Quantum Max Cut on the Möbius–Kantor graph, with weights

On 16 qubits, hᵢⱼ = (1 − SWAPᵢⱼ)/2 projects on a singlet. Bound the top eigenvalue λ of Σ w hᵢⱼ over the 24 edges:
w = 2 on 1–2, 1–6, 1–16, 8–9, 9–10, 9–14
w = 1 on the path 2–3–…–8, the path 10–11–…–16, 2–13, 3–8, 4–15, 5–10, 7–12, 11–16

Bounds are rounded outwards (lower ones down, upper ones up). Percentages come from the printed bounds, and the share of λ that the matching achieves is rounded down.

Any state's score bounds λ from below. A maximum cut, {1,3,5,7,9,11,13,15} | {2,4,6,8,10,12,14,16}, takes every edge, and scores 30/2 as a product state. Singlets on the matching 1–16, 2–3, 4–15, 5–6, 7–12, 8–9, 10–11, 13–14 leave 1/4 on the other edges, and score 10 + 20/4 = 15.

From above, a star of d edges has Σh ≤ (d+1)/2, so the positive parts of 2⟨h⟩ − 1 form a fractional matching. Its dual, yᵢ + yⱼ ≥ w with y = 1 on {1,2,4,6,8,9,10,12,14,16} (0 elsewhere), gives λ ≤ (30 + 10)/2 = 20.

Squares of Hermitian operators are nonnegative, and expand by h² = h and {hᵢⱼ, hᵢₖ} = (hᵢⱼ + hᵢₖ − hⱼₖ)/2. Images are under the 12 symmetries generated by (3 13)(4 12)(5 11)(6 16)(7 15)(8 14) and (1 9)(2 8)(5 15)(6 14)(7 13)(10 16).
  (2 − (h₁,₂ + h₁,₆ + h₁,₁₆))² = 4 − 2(h₁,₂ + h₁,₆ + h₁,₁₆) − 0.5(h₂,₆ + h₂,₁₆ + h₆,₁₆), weight 2, 2 images
  (2 − (h₂,₃ + h₃,₄ + h₃,₈))² = 4 − 2(h₂,₃ + h₃,₄ + h₃,₈) − 0.5(h₂,₄ + h₂,₈ + h₄,₈), weight 1, 6 images
The weighted sum is ≥ 0, with constant 2×2×4 + 6×4 = 40. Dropping non-edges, each coefficient of −h should reach 2w:
  1–2, 1–6, 1–16, 8–9, 9–10, 9–14: 2×2 = 4
  12 edges like 2–3: 2
  3–4, 4–5, 4–15, 7–12, 11–12, 12–13: 2
So λ ≤ 40/2 = 20.

Diagonalization certifies 18.8556 ≤ λ ≤ 18.8557. Measured from the lower end, the stars are 6.1% off and these squares 6.1%. At level k of a hierarchy, a semidefinite program finds the best sum of squares of degree-k polynomials in Paulis or swaps:
  Pauli level 1 (18 moments): λ ≤ 30.0001, 59% off
  swap level 1 (523 moments, 0.3 s): λ ≤ 19.2076, 1.9% off
  Pauli level 2 (523 moments, 1 s): λ ≤ 19.0609, 1.1% off

Uncertified ⟨h⟩ at swap level 1 (in brackets, the top eigenstate), for one edge of each symmetry class: 0.65 (0.64) on 1–2, 0.63 (0.61) on 2–3, 0.64 (0.64) on 3–4.

Total spin 8 scores 0. For each lower total spin S, the top eigenvalue, and its bound from swap level 1 with ⟨hS²⟩ = S(S+1)⟨h⟩ imposed:
  S = 7, irrep [15,1], dimension 16 − 1 = 15: x/2 ≈ 4.446, where x³ − 16x² + 74x − 96 = 0; bound 4.459
  S = 6, irrep [14,2], dimension 120 − 16 = 104: 8.756; bound 8.817
  S = 5, irrep [13,3], dimension 560 − 120 = 440: 11.511; bound 12.023
  S = 4, irrep [12,4], dimension 1820 − 560 = 1260: 13.940; bound 14.488
  S = 3, irrep [11,5], dimension 4368 − 1820 = 2548: 15.915; bound 16.388
  S = 2, irrep [10,6], dimension 8008 − 4368 = 3640: 17.386; bound 17.802
  S = 1, irrep [9,7], dimension 11440 − 8008 = 3432: 18.363; bound 18.740
  S = 0, irrep [8,8], dimension 12870 − 11440 = 1430: 18.856; bound 19.208
Only S = 0 has a bound reaching λ.

By the printed squares alone, the matching achieves 15/20 ≥ 75.0% of λ.